Bounds from closed walks for the mass-imbalanced Hubbard model on the simple cubic lattice at n = 1

Spin-½ electrons move on an infinite three-dimensional lattice. The bond vectors, in the lattice basis, are (1,0,0), (0,1,0), (0,0,1). Each site has six bonds.

  H = Σ_bonds [−t↑ T↑_ij − t↓ T↓_ij] + Σ_sites U d_i,

with T↑_ij = c†_i↑ c_j↑ + h.c., T↓_ij = c†_i↓ c_j↓ + h.c., n_i = n_i↑ + n_i↓ and d_i = n_i↑ n_i↓. Here t↑ = 1, t↓ = 0.4 and U = 16. There is n = 1 electron per site, with any magnetization, and e is the ground-state energy per site. What do closed walks prove about e and ⟨d⟩?

Bounds are rounded outwards (lower ones down, upper ones up). Gaps come from the printed bounds, as does the percentage after “at least”, which is rounded down.

The Langer–Mattis bound. The lattice is bipartite, so averaging over particle–hole conjugation makes every ⟨n_iσ⟩ = ½. Then b_iσ = (2n_i,−σ − 1)c_iσ has {b, b†} = 1 and ⟨{c, b†}⟩ = 0, so c and b obey Pauli's principle as two orbitals would. Since d = (c†b + b†c)/4 + n_σ/2, H is quadratic in them apart from U/4 per site, and a level ε of the spin-up hopping matrix gives the block [[ε, 20/7], [20/7, 0]] for spin up and 0.4 times that for spin down, with U shared in the ratio of the hoppings. Filling the negative levels gives
  e ≥ 4 − avg √(0.49ε² + 16),
where avg is the mean over that matrix's spectrum. The Fermi sea of the mean hopping in a staggered magnetic field ±Δ has ⟨d_i⟩ = ¼ − m_i², m_i being its staggered shift of ⟨n_i↑⟩. With |U|m² ≥ 2Δm − Δ²/|U|,
  e ≤ 4 + Δ²/16 − avg √(0.49ε² + Δ²).

The band is ε = −2 cos k₁ − 2 cos k₂ − 2 cos k₃. Let w count the walks of j steps to each site. Then Σw², averaged over the start, is M_2j = avg ε^2j.
  From the origin, by j:
    1: 1 on (−1,0,0), (0,−1,0), (0,0,−1), (0,0,1), (0,1,0), (1,0,0). Σw² = 6.
    2: 6 on (0,0,0); 2 on (−1,−1,0), (−1,0,−1), (−1,0,1), (−1,1,0), (0,−1,−1), (0,−1,1), (0,1,−1), (0,1,1), (1,−1,0), (1,0,−1), (1,0,1), (1,1,0); 1 on (−2,0,0), (0,−2,0), (0,0,−2), (0,0,2), (0,2,0), (2,0,0). Σw² = 90.
    3: 15 on 6 sites; 6 on 8 sites; 3 on 24 sites; 1 on 6 sites. Σw² = 1860.
    4: 90 on (0,0,0); 48 on 12 sites; 28 on 6 sites; 12 on 24 sites; 6 on 12 sites; 4 on 24 sites; 1 on 6 sites. Σw² = 44730.
    5: 310 on 6 sites; 180 on 8 sites; 110 on 24 sites; 45 on 6 sites; 30 on 24 sites; 20 on 24 sites; 10 on 24 sites; 5 on 24 sites; 1 on 6 sites. Σw² = 1172556.
    6: 1860 on (0,0,0); 1200 on 12 sites; 795 on 6 sites; 480 on 24 sites; 300 on 12 sites; 210 on 24 sites; 90 on 8 sites; 66 on 6 sites; 60 on 48 sites; 30 on 24 sites; 20 on 12 sites; 15 on 24 sites; 6 on 24 sites; 1 on 6 sites. Σw² = 32496156.
So M_2 = 6, M_4 = 90, M_6 = 1860, M_8 = 44730, M_10 = 1172556 and M_12 = 32496156.

In x = ε², the square root has negative even derivatives and positive odd ones. So Gauss's quadrature overestimates its mean, and Radau's, with an extra node at x = 0, underestimates it.
  One Gauss node, at M_2: e ≥ 4 − √(0.49 × 6 + 16) ≥ −0.3521.
  One Radau node, at M_4/M_2 = 15 with weight M_2²/M_4 = 0.4, and Δ = 7.8: 4 + 3.8025 − (0.6) × 7.8 − (0.4)√(0.49 × 15 + 60.84) gives e ≤ −0.1805.
More nodes are zeros of the orthogonal polynomials P_(j+1) = εP_j − a_j P_(j−1), with a_j = 6, 9, 85/9, 77/9, 60849/6545, ≈8.9000. Numbers marked ≈ are rounded from exact fractions, which the later steps use. An equation with ≈ has rounded coefficients, and the nodes solve the exact one. Each sum is of weight × square root, and its bound is certified from unrounded values.
  Gauss, to M_6: 9x² − 220x + 510 = 0 at 2.59330 and 21.85114; 0.82310 × 4.15581 + 0.17690 × 5.16789 ≈ 4.33485, so e ≥ −0.3349.
  Radau, to M_8, Δ = 7.8: x² − 33x + 185 = 0 at 7.15923 and 25.84077; 0.41622 × 7.80000 + 0.48633 × 8.02172 + 0.09745 × 8.57333 ≈ 7.98319, so e ≤ −0.1806.
  Gauss, to M_10: x³ − 42.297x² + 412.26x − 526.83 ≈ 0 at 1.50080, 12.33279 and 28.46343; 0.67197 × 4.09089 + 0.26938 × 4.69500 + 0.05865 × 5.47239 ≈ 4.33465, so e ≥ −0.3347.
  Radau, to M_12, Δ = 7.8: x³ − 51.197x² + 705.96x − 2173.3 ≈ 0 at 4.315056, 16.672116 and 30.209840; 0.315323 × 7.800000 + 0.479882 × 7.934379 + 0.166760 × 8.307186 + 0.038035 × 8.697288 ≈ 7.983193, so e ≤ −0.1806.
Walks of 16, 24 or 32 steps give −0.3347 ≤ e ≤ −0.1806, in 0.1 s. By Radau's rule the lower formula is at most −0.3346.

Anderson's bound instead spreads one cell of H − μN over equivalent terms of an operator h on the sites 001 010 011 012 021 111, numbered from 1, and takes its lowest level over all particle numbers. Sites are named by position, so 100 is the site at (1,0,0). The best weights, at μ = 7.09, round to
  h = −1.2(T↓_13 + T↓_23 + T↓_34 + T↓_35 + T↓_36)/5 − 3(T↑_13 + T↑_23 + T↑_34 + T↑_35 + T↑_36)/5 + 2.04(d_1 + d_2 + d_4 + d_5 + d_6)/5 + 13.96 d_3 − 0.27(n_1 + n_2 + n_4 + n_5 + n_6)/5 − 6.82 n_3.
With 0, 1, 2, … electrons the lowest levels are about 0.00, −7.08, −7.35, −7.38, −7.417, −7.450, −7.465, −7.15, −6.82, −6.48, −6.15, −5.58, 1.82. The proved minimum gives e ≥ −7.4653 + 7.09 = −0.3753. A separate certificate, not shown, has less rounded coefficients, and its own minimum over all particle numbers gives −0.3752.
Below, U varies, and the best bounds' gap is relative to |upper bound|. Where it is lower, the upper bound is from a state with the down spins frozen on one sublattice.
U | Langer–Mattis | cluster | upper bound | gap
4 | −0.8213 | −1.1280 | −0.6089 | 35%
8 | −0.5641 | −0.7405 | −0.3458 | 63%
16 | −0.3347 | −0.3752 | −0.1806 | 85%
32 | −0.1789 | −0.1693 | −0.0924 | 83%
64 | −0.0913 | −0.0785 | −0.0467 | 68%
The cluster is better at U = 32 and 64. At large U the two formulas tend to −5.88/|U| and −2.94/|U|.

At U = 16, a Hartree–Fock state in a doubled cell (local spins up to 0.49, hardly any net spin) improves the upper bound to −0.2083, so at least 17% of the gap between the two 32-step bounds lies on the upper side. Thus −0.3347 ≤ e ≤ −0.2083. The lower bound comes from walks of 32 steps, by a separate certificate that is not shown. Since e is concave in U with slope ⟨d⟩, the chord to U = 64 gives ⟨d⟩ ≥ (−0.0785 + 0.2083)/48 ≥ 0.002, and that to U = 8 gives ⟨d⟩ ≤ (−0.2083 + 0.5641)/8 ≤ 0.045. Uncertified, the lower formula's slope is 0.018, and the best trial state has 0.012.